Certifying the spin gap of the cation of maleimide in the Hubbard model

The neutral parent is C₄H₃NO₂, with the SMILES O=C1C=CC(=O)N1. Its seven heavy atoms, numbered in that order, have one π orbital each, and the seven bonds are 1–2–3–4–5–6, 2–7 and 5–7. The Hamiltonian is H = −t Σ hᵢⱼ + Σ εᵢnᵢ + U Σ nᵢ↑nᵢ↓, where hᵢⱼ = Σσ (c†ᵢσ cⱼσ + h.c.) hops along a bond. Here t = 1 and U = 2, so energies are in units of t. The site energy εᵢ is −1 on oxygens 1 and 6, −2.5 on nitrogen 7, and 0 elsewhere.

For seven π electrons in this finite lattice model, E(S) is the lowest energy with total spin S. Which spin lies lowest, and by how much?

Bounds are rounded outwards (lower ones down, upper ones up, after a tiny safety margin that can shift even round values). Gaps and percentages come from the rounded numbers.

The Hückel levels are −3.316, −1.732, −1.548, −1, 0, 1.364 and 1.732, so seven free electrons leave an open shell, with one in the orbital at −1. Atom by atom, the frontier orbital is (0.50, 0, −0.50, −0.50, 0, 0.50, 0) at −1.

S | multiplets | free electrons | E(S) ≤ (numerical eigenvector)
1/2 | 784 | −14.19 | −10.802
3/2 | 392 | −12.64 | −9.901
5/2 | 48 | −9.55 | −7.743
7/2 | 1 | −4.50 | −4.499

The trial states suggest Δ = E(3/2) − E(1/2) ≈ 0.901, but a positive lower bound on Δ needs a lower bound on E(3/2) above −10.802. We minimize ⟨H⟩ over moments for which ⟨A†B⟩ is a positive semidefinite matrix, and verify the dual solution in interval arithmetic. The sector enters as ⟨A†Z⟩ = 0 for Z = Σnᵢ − 7 and the total Sᶻ − S and S⁺, which annihilate a multiplet's top state. Moments are averaged over the symmetry (1↔6, 2↔5, 3↔4). Rung 0 draws A and B from 1, cᵢσ, nᵢ, nᵢ↑nᵢ↓, cᵢ↑cᵢ↓ and the spins Sᵢ, and each later rung adds a family, all together with adjoints, spin-rotated images and i ↔ j.

rung | added | moments | seconds | E(1/2) ≥ | E(3/2) ≥ | Δ ≥ | Δ ≤
0 | – | 159 and 159 | 0.3 | −12.847 | −11.612 | −0.810 | 2.946
1 | nᵢ↓cᵢ↑ on the 7 atoms | 225 and 225 | 0.3 | −11.104 | −10.162 | 0.640 | 1.203
2 | Sᶻᵢcⱼ↑ + S⁻ᵢcⱼ↓ on the 7 bonds | 460 and 460 | 1 | −10.921 | −10.003 | 0.799 | 1.020
3 | Sᶻᵢcₖ↑ + S⁻ᵢcₖ↓ on the 9 pairs i, k two bonds apart | 975 and 975 | 5.1 | −10.872 | −9.971 | 0.831 | 0.971
4 | c†c and cc on all 21 pairs (the D, Q and G conditions) | 1631 and 1631 | 26 | −10.833 | −9.913 | 0.889 | 0.932
5 | c†ⱼ↓cᵢ↑cᵢ↓ on the 7 bonds | 2015 and 2015 | 30 | −10.827 | −9.911 | 0.891 | 0.926
6 | nᵢcⱼ↑ on the 7 bonds | 2504 and 2504 | 48 | −10.820 | −9.908 | 0.894 | 0.919

Rung 1 is the first to prove Δ > 0, and the last bracket is 2.8% as wide as the expected gap. For the other spins, rung 0 without the condition on S⁺ gives E(S) ≥ −8.600 for all S ≥ 5/2. So the ground state is a doublet, and these bounds put every other spin at least 0.894 higher. Here the sectors are small enough for verified Cholesky factorizations of H − E. With the numerical eigenvectors they give −10.8022 ≤ E(1/2) ≤ −10.8021 and −9.9014 ≤ E(3/2) ≤ −9.9013, so 0.9007 ≤ Δ ≤ 0.9009. The differences of each rung's two lower bounds, 0.942, 0.918, 0.901, 0.920, 0.916 and 0.912 from rung 1 on, are only estimates. At rung 5, a rotation-invariant mixture with only ⟨S²⟩ ≥ 15/4 has 877 moments and gives E(3/2) ≥ −10.027, a loss of 0.116. Keeping Sᶻ = 3/2 but dropping the condition on S⁺ gives −9.911, with no loss at these digits.

Some uncertified moments at rung 6, beside the symmetry-averaged trial states', are:

moment | S = 1/2, optimum | S = 1/2, trial | S = 3/2, optimum | S = 3/2, trial
⟨Sᶻ₁⟩ | 0.238 | 0.240 | 0.343 | 0.342
⟨Sᶻ₂⟩ | −0.041 | −0.042 | −0.001 | −0.004
⟨Sᶻ₃⟩ | 0.039 | 0.036 | 0.323 | 0.326
⟨Sᶻ₇⟩ | 0.029 | 0.031 | 0.171 | 0.172
⟨h₁₂⟩ | 1.254 | 1.260 | 1.008 | 1.014
⟨h₂₃⟩ | 0.849 | 0.845 | 1.025 | 1.027
⟨h₂₇⟩ | 0.886 | 0.885 | 0.976 | 0.978
⟨h₃₄⟩ | 1.403 | 1.425 | 0.386 | 0.375
electrons per orbital at −3.316 | 1.973 | 1.974 | 1.956 | 1.958
electrons per orbital at −1.732 | 1.884 | 1.889 | 1.895 | 1.902
electrons per orbital at −1.548 | 1.756 | 1.756 | 1.017 | 1.013
electrons per orbital at −1.000 | 1.171 | 1.180 | 1.007 | 1.004
electrons per orbital at 0.000 | 0.130 | 0.119 | 1.015 | 1.017